Weighted clusters for a compass–Heisenberg-type model on the PtS net, K = (−1, −1), J = −0.3

Spins 1/2 with Pauli matrices σ = (X, Y, Z) sit on the infinite PtS net (square-planar and tetrahedral sites). Its 3D cell has four sites (A1, A2, B1, B2), and B1(0,−1,0) is B1 shifted by (0,−1,0) cells. Each cell's eight bonds form two symmetry classes:
class 1, K₁ = −1: x-bonds A1–B1, A1–B1(0,−1,0), A2–B2, A2–B2(1,0,0) (making chains)
class 2, K₂ = −1: y-bonds A1–B2, A1–B2(0,−1,0); z-bonds A2–B1(0,0,1), A2–B1(1,0,1) (making chains)
H = Σ K σᵞᵢσᵞⱼ + J Σ σᵢ·σⱼ counts each bond once, with J = −0.3. Here γ is the bond's own axis. Bound the ground-state energy per site, e.

Bounds are rounded outwards (lower ones down, upper ones up), and a tiny safety margin can shift even round values. Gaps and percentages come from the printed numbers.

Let k₁, k₂ be the means of ⟨σᵞσᵞ⟩ over each class and c₁, c₂ those of ⟨σ·σ⟩ over each class. Then e = −k₁ − k₂ − 0.3 c₁ − 0.3 c₂. A symmetry that permutes the bonds' axes permutes X, Y and Z with them, by a rotation that includes time reversal if the permutation is odd. One bond is diagonal in Bell states, with levels 1.9, 0.7, −1.3, −1.3. Term by term, e ≥ −2 × 1.3 = −2.6000.

Any state bounds e from above. These repeat a unit along the given cell vectors, perhaps with commuting or disjoint gates on top, so that interval arithmetic can evaluate them on the infinite lattice.
optimized unit | repeated by | e ≤
four unentangled spins | (1,0,0) (0,1,0) (0,0,1) | −1.6 + 10⁻⁶
four spins with 8 commuting gates exp(−iθSᶻSᶻ), one a bond, in local axes | (1,0,0) (0,1,0) (0,0,1) | −1.6848
one 16-site cluster | (1,1,−1) (1,0,1) (0,2,0) | −1.6564
one 16-site cluster joined by four 4-site gates | (2,0,0) (0,2,0) (0,0,1) | −1.6928

For Anderson's cluster bound, spread one cell's total couplings, −4 for k₁, −4 for k₂, −1.2 for c₁ and −1.2 for c₂, over the matching terms in a cluster, to make an operator W. Averaged over its symmetry copies, ⟨W⟩ = 4e in the ground state, so e ≥ λ/4 for its lowest eigenvalue λ. The weights can be tuned, and other terms added with weights that cancel over equivalent places, since neither changes that average. These are six of 50 clusters tried with tuned weights, each the best trade-off of bound and simplicity in its size range, except V, picked as a weaker contrast:
I, a class-2 bond with two of its six neighbours and one further site: A1, B2, A2, A2(−1,0,0), B1(0,0,1)
II, B1 with its four neighbours and two further sites: B1, A1, A1(0,1,0), B2, A2(0,0,−1), A2(−1,0,−1), B2(0,0,−1)
III, B1 with its four neighbours and four further sites: B1, A1, A1(0,1,0), B2, A2(0,0,−1), A2(−1,0,−1), B2(0,0,−1), B2(0,1,0), B2(0,−1,0)
IV, B1 with its four neighbours and six further sites: B1, A1, A1(0,1,0), B2, A2(0,0,−1), A2(−1,0,−1), B2(0,0,−1), B1(1,0,0), B1(−1,0,0), B2(0,1,0), B2(0,−1,0)
V, a square with six of its eight neighbours and one further site: A1, B1, A1(0,1,0), B2, A2(0,0,−1), A2(−1,0,−1), B2(0,0,−1), A2, A2(−1,0,0), B1(0,1,0), B1(0,−1,0)
VI, a square with six of its eight neighbours and four further sites: A1, B1, A1(0,1,0), B2, A2(0,0,−1), A2(−1,0,−1), B2(0,0,−1), A2, A2(−1,0,0), B1(0,0,1), B2(0,1,0), B2(0,−1,0), B1(1,0,0), B1(−1,0,0)

The table has certified lower bounds on e, with the number of free weights in brackets. The gap is from a row's best bound to the best trial state's energy, relative to that energy's magnitude, 1.6928.
cluster | sites | bonds by class | equal weights | tuned weights | added pair terms | added four-site terms | gap | seconds
I | 5 | 2+3 | −1.8545 | −1.8389 (2) | −1.8292 (4) | none free | 8.1% | 0.1
II | 7 | 4+4 | −1.8615 | −1.7863 (4) | −1.7534 (14) | −1.7462 (29) | 3.2% | 0.6
III | 9 | 4+6 | −1.9184 | −1.7577 (6) | −1.7218 (18) | not run | 1.7% | 0.9
IV | 11 | 4+8 | −1.8422 | −1.7483 (8) | −1.7090 (34) | not run | 0.96% | 7
V | 11 | 8+4 | −1.8428 | −1.7832 (8) | −1.7427 (31) | not run | 2.9% | 7
VI | 14 | 6+10 | −1.7857 | −1.7300 (12) | not run | not run | 2.2% | 16
On IV, tuned weights close 63% of the gap from −1.8422 and added pair terms 26%. The 9 sites of III beat the 11 of V by 0.0209.

Number the sites of VI from 1 to 14. Each row's terms share its weight evenly.
for | terms | equal weight | mean in a ground state of that W | tuned weight
k₁ | 1–2, 2–3 | −4/3 | 0.662 | −2.45
k₁ | 4–8, 4–9 | −4/3 | 0.729 | −1.09
k₁ | 5–7, 6–7 | −4/3 | 0.761 | −0.46
k₂ | 1–4, 3–4 | −0.8 | 0.437 | −1.46
k₂ | 1–12, 3–11 | −0.8 | 0.667 | −0.62
k₂ | 2–5, 2–6 | −0.8 | 0.406 | −1.42
k₂ | 5–13, 6–14 | −0.8 | 0.594 | −0.13
k₂ | 8–10, 9–10 | −0.8 | 0.582 | −0.37
c₁ | 1–2, 2–3 | −0.4 | 0.790 | −0.85
c₁ | 4–8, 4–9 | −0.4 | 0.846 | −0.31
c₁ | 5–7, 6–7 | −0.4 | 0.941 | −0.04
c₂ | 1–4, 3–4 | −0.24 | 0.855 | −0.35
c₂ | 1–12, 3–11 | −0.24 | 0.931 | −0.27
c₂ | 2–5, 2–6 | −0.24 | 0.882 | −0.47
c₂ | 5–13, 6–14 | −0.24 | 0.948 | −0.1
c₂ | 8–10, 9–10 | −0.24 | 0.946 | −0.01
Equal weights let k₂ be 0.406 on 2–5 but 0.667 on the equivalent 1–12. Tuning gives these two terms the weights −0.71 and −0.31, and both means become 0.358 in a mixture of the tuned W's lowest states. With these rounded weights, interval Cholesky factorization proves W ≥ −6.9201, so e ≥ −1.7301. The table's −1.7300 comes from a separate certificate, with the weights tuned to seven decimals.

The best lower bound is the table's entry for IV with added pair terms, whose certificate isn't printed. So −1.7090 ≤ e ≤ −1.6928, which is 0.0928 to 0.1090 below the unentangled state's −1.6. Diagonalizing 16 sites with periods (2,0,0) (0,2,0) (0,0,1) gives an uncertified −1.7044.
uncertified mean | optimum of cluster IV | best trial state | difference × coefficient in e
k₁ | 0.8447 | 0.9266 | −0.0819
k₂ | 0.3059 | 0.1930 | 0.1129
c₁ | 0.8962 | 0.9326 | −0.0109
c₂ | 0.9649 | 0.9778 | −0.0039
The last column adds up to 0.0162, which is cluster IV's gap.

Retuning cluster IV, without added terms, at other values of J gives these bounds, beside its uncertified means:
J | e ≥ | k₁ | k₂ | c₁ | c₂
−0.9 | −2.8882 | 0.91 | 0.23 | 0.97 | 0.98
−0.7 | −2.5004 | 0.88 | 0.27 | 0.95 | 0.98
−0.5 | −2.1184 | 0.84 | 0.34 | 0.92 | 0.96
−0.1 | −1.4067 | 0.66 | 0.59 | 0.75 | 0.83
0.1 | −1.1573 | 0.67 | 0.58 | 0.57 | 0.30
0.5 | −1.0001 | 0.31 | 0.34 | −0.38 | −0.31
Used as a trial state at another J, the original ground state has energy e + (c₁ + c₂)(J + 0.3), which can't be below that row's bound. Since e ≤ −1.6928, J = −0.1 gives c₁ + c₂ ≥ (−1.4067 + 1.6928)/0.2 ≥ 1.430 and J = −0.9 gives c₁ + c₂ ≤ (−2.8882 + 1.6928)/(−0.6) ≤ 1.993.